A sum of squares for a compass model in a field on a square

Each site has a spin ½ with Pauli matrices X, Y, Z, and a string is a product of these. Enclose the lowest eigenvalue E₀ of
  (a) H = 2X₁X₂ + 2Z₁Z₄ + 2Z₂Z₃ + 2X₃X₄ − Z₁ − Z₂ − Z₃ − Z₄
  (b) H = Z₁Z₂ + X₁X₄ + X₂X₃ + Z₃Z₄ − 2X₁ − 2X₂ − 2X₃ − 2X₄

Bounds are rounded outwards (lower ones down, upper ones up). Percentages come from the rounded numbers as printed.

(a) Giving each term its own lowest eigenvalue, E₀ ≥ −12. The aim is to write the energy as a constant plus squares A†A, whose means cannot be negative. H is unchanged by the site permutations (1 2)(3 4) and (1 3)(2 4). Average the ground state over the group that these generate, and write ≃ between operators that then have equal means. Then H ≃ 4X₁X₂ + 4Z₁Z₄ − 4Z₁. In A†A, two strings with real coefficients leave a cross term only if they commute, and a relative factor i reverses that. Take
  A₁ = 3 + 2X₃X₄ − 6Z₂ − 4Z₃ − 4iX₁Y₂ − 3iZ₂Y₃X₄
    A₁†A₁ = 90 + 12X₃X₄ − 36Z₂ − 24Z₃ + 60Z₂Z₃ + 48X₁X₂ ≃ 90 + 60X₁X₂ − 60Z₁ + 60Z₁Z₄
Let W = A₁†A₁, and compare it with the energy term by term:
operator | coefficient in W | in 15H
X₁X₂ | 60 | 60
Z₁Z₄ | 60 | 60
Z₁ | −60 | −60
1 | 90 | 0
So 15H ≃ W − 90. As ⟨W⟩ ≥ 0, E₀ ≥ −6.

For an upper bound, take these blocks side by side (unnormalized, with Z = 1 on ↑):
  4|↑↑⟩ − 5|↑↓⟩ − 5|↓↑⟩ + 2|↓↓⟩ on sites 1 and 4, with ⟨X₁⟩ = ⟨X₄⟩ = −6/7, ⟨Z₁⟩ = ⟨Z₄⟩ = 6/35, ⟨Z₁Z₄⟩ = −3/7
  4|↑↑⟩ + 5|↑↓⟩ + 5|↓↑⟩ + 2|↓↓⟩ on sites 2 and 3, with ⟨X₂⟩ = ⟨X₃⟩ = 6/7, ⟨Z₂⟩ = ⟨Z₃⟩ = 6/35, ⟨Z₂Z₃⟩ = −3/7
A term's mean is the product of its parts' means in the blocks. This gives ⟨H⟩ = 2·(−6/7)·(6/7) + 2·(−3/7) + 2·(−3/7) + 2·(6/7)·(−6/7) − 6/35 − 6/35 − 6/35 − 6/35 = −1308/245 ≤ −5.3387.

Hence −6 ≤ E₀ ≤ −5.3387, a gap of 12% of the trial energy's depth below the spectrum's mean (at 0). Numerically (uncertified) E₀ ≈ −5.9248, so the upper bound has 89% of the slack.

(b) Term by term, E₀ ≥ −12. Average as before. Then H ≃ 2Z₁Z₂ + 2X₁X₄ − 8X₁. Take
  A₁ = 5 − 4X₂ − 2X₃ + 2iZ₁Y₂
    A₁†A₁ = 49 − 40X₂ − 20X₃ + 16X₂X₃ + 16Z₁Z₂ ≃ 49 − 60X₁ + 16X₁X₄ + 16Z₁Z₂
Let W = A₁†A₁:
operator | in W | in 8H
Z₁Z₂ | 16 | 16
X₁X₄ | 16 | 16
X₁ | −60 | −64
1 | 49 | 0
So 8H ≃ W − 49 − 4X₁. As ⟨W⟩ ≥ 0 and no string's mean exceeds 1 in size, E₀ ≥ (−49 − 4)/8 = −53/8 = −6.625.

For an upper bound, take these blocks side by side:
  2|↑↑⟩ + 3|↑↓⟩ + 3|↓↑⟩ + 2|↓↓⟩ on sites 1 and 2, with ⟨X₁⟩ = ⟨X₂⟩ = 12/13, ⟨Z₁Z₂⟩ = −5/13
  2|↑↑⟩ + 3|↑↓⟩ + 3|↓↑⟩ + 2|↓↓⟩ on sites 3 and 4, with ⟨X₃⟩ = ⟨X₄⟩ = 12/13, ⟨Z₃Z₄⟩ = −5/13
This gives ⟨H⟩ = −5/13 + (12/13)·(12/13) + (12/13)·(12/13) − 5/13 − 2·(12/13) − 2·(12/13) − 2·(12/13) − 2·(12/13) = −1090/169 ≤ −6.4497.

Hence −6.625 ≤ E₀ ≤ −6.4497, a gap of 2.7% of the trial energy's depth below the spectrum's mean (at 0). Numerically E₀ ≈ −6.4609, so the lower bound has 94% of the slack.